The best order of 4 unequal parallel dipoles on a ring

4 classical particles move on a circle of radius 1: 1 of kind A (moment q = 1), 1 of kind B (moment q = 2), 1 of kind C (moment q = 4) and 1 of kind D (moment q = 9). A pair at chord distance r adds qq′/r³. Find the order in the ground state, and enclose its energy E₀.

Bounds, including the cost of other orders, are rounded outwards (lower ones down, upper ones up), and the closest rival's energy down and its slack up. Percentages come from the printed bounds.

Clusters first. Each pair is best off diametrically opposite, which gives AB 1 × 0.25, AC 1 × 0.5, AD 1 × 1.125, BC 1 × 1, BD 1 × 2.25, CD 1 × 4.5. So E₀ ≥ 9.625. The sum of a triple's three such pair energies has the minimum (certified as below) ABC 2.531 (×1), ABD 4.909 (×1), ACD 8.111 (×1), BCD 11.110 (×1). Each pair lies in 2 triples, and dividing the total by 2 gives E₀ ≥ 13.33.

In a fixed cyclic order a pair's angle θ stays between 0 and 2π, and with r = 2 sin(θ/2) its energy has a second derivative of at least (3/32)qq′. Under shifts δ with Σqδ = 0, the pairs' Taylor terms ½ × (3/32)qq′(δ − δ′)² add up to (3/4)Σqδ², as Σq = 16. So trial angles with net torques G (per radian) bound their whole order by E ≥ E_trial − Σ (1/3)G²/q. Take ACBD at 0, 75, 162, 268 degrees. For each later particle, a row gives the distance, the pair energy and the torque on that particle, each calculated from the angles.
A₁ | 1.218, 2.2163, 4.333 | 1.975, 0.2595, 0.062 | 1.439, 3.0224, −4.378
C₂ | 1.377, 3.0659, 4.846 | 1.987, 4.5879, −0.784
B₃ | 1.597, 4.4171, 4.993
particle | G | slack
A₁ | −0.017 | 9.6×10⁻⁵
C₂ | 0.271 | 0.0061
B₃ | −0.085 | 0.0012
D₄ | −0.169 | 0.0011
The rows' pair energies sum to 5.4982 + 7.6538 + 4.4171. The minimum for ACBD is therefore in [17.5606, 17.5691].

trial for ACBD | lower | upper | gap/E₀
equal spacing | 10.2 | 18.6 | 48%
equilibrium rounded to 5° | 17.30 | 17.62 | 1.8%
equilibrium rounded to 1° | 17.5606 | 17.5691 | 0.048%
equilibrium rounded to 0.1° | 17.567390 | 17.567415 | 0.00014%
Measured from the final upper bound, the cluster bounds leave 45% and 24%.

The closest rival, ABCD, taken at 0, 62, 147, 270, has the torques −0.047, 0.181, 0.161, −0.294, so it can't go below its energy less its slack, 17.915 − 0.012 = 17.903. Certifying all 3 orders (up to rotation and reflection) at their equilibria, in interval arithmetic, took under 0.01 s.
rank | order | spacings, each to the nearest degree | E, at least
1 | ACBD | 75, 86, 106, 92 | 17.567411
2 | ABCD | 62, 85, 122, 90 | 17.912
3 | ABDC | 62, 104, 122, 73 | 18.046
The first equilibrium's energy is at most 17.567412. So 17.567411 ≤ E₀ ≤ 17.567412, and the ground state is ACBD. Any inequivalent order costs at least 0.34 more, about 1.9% of E₀.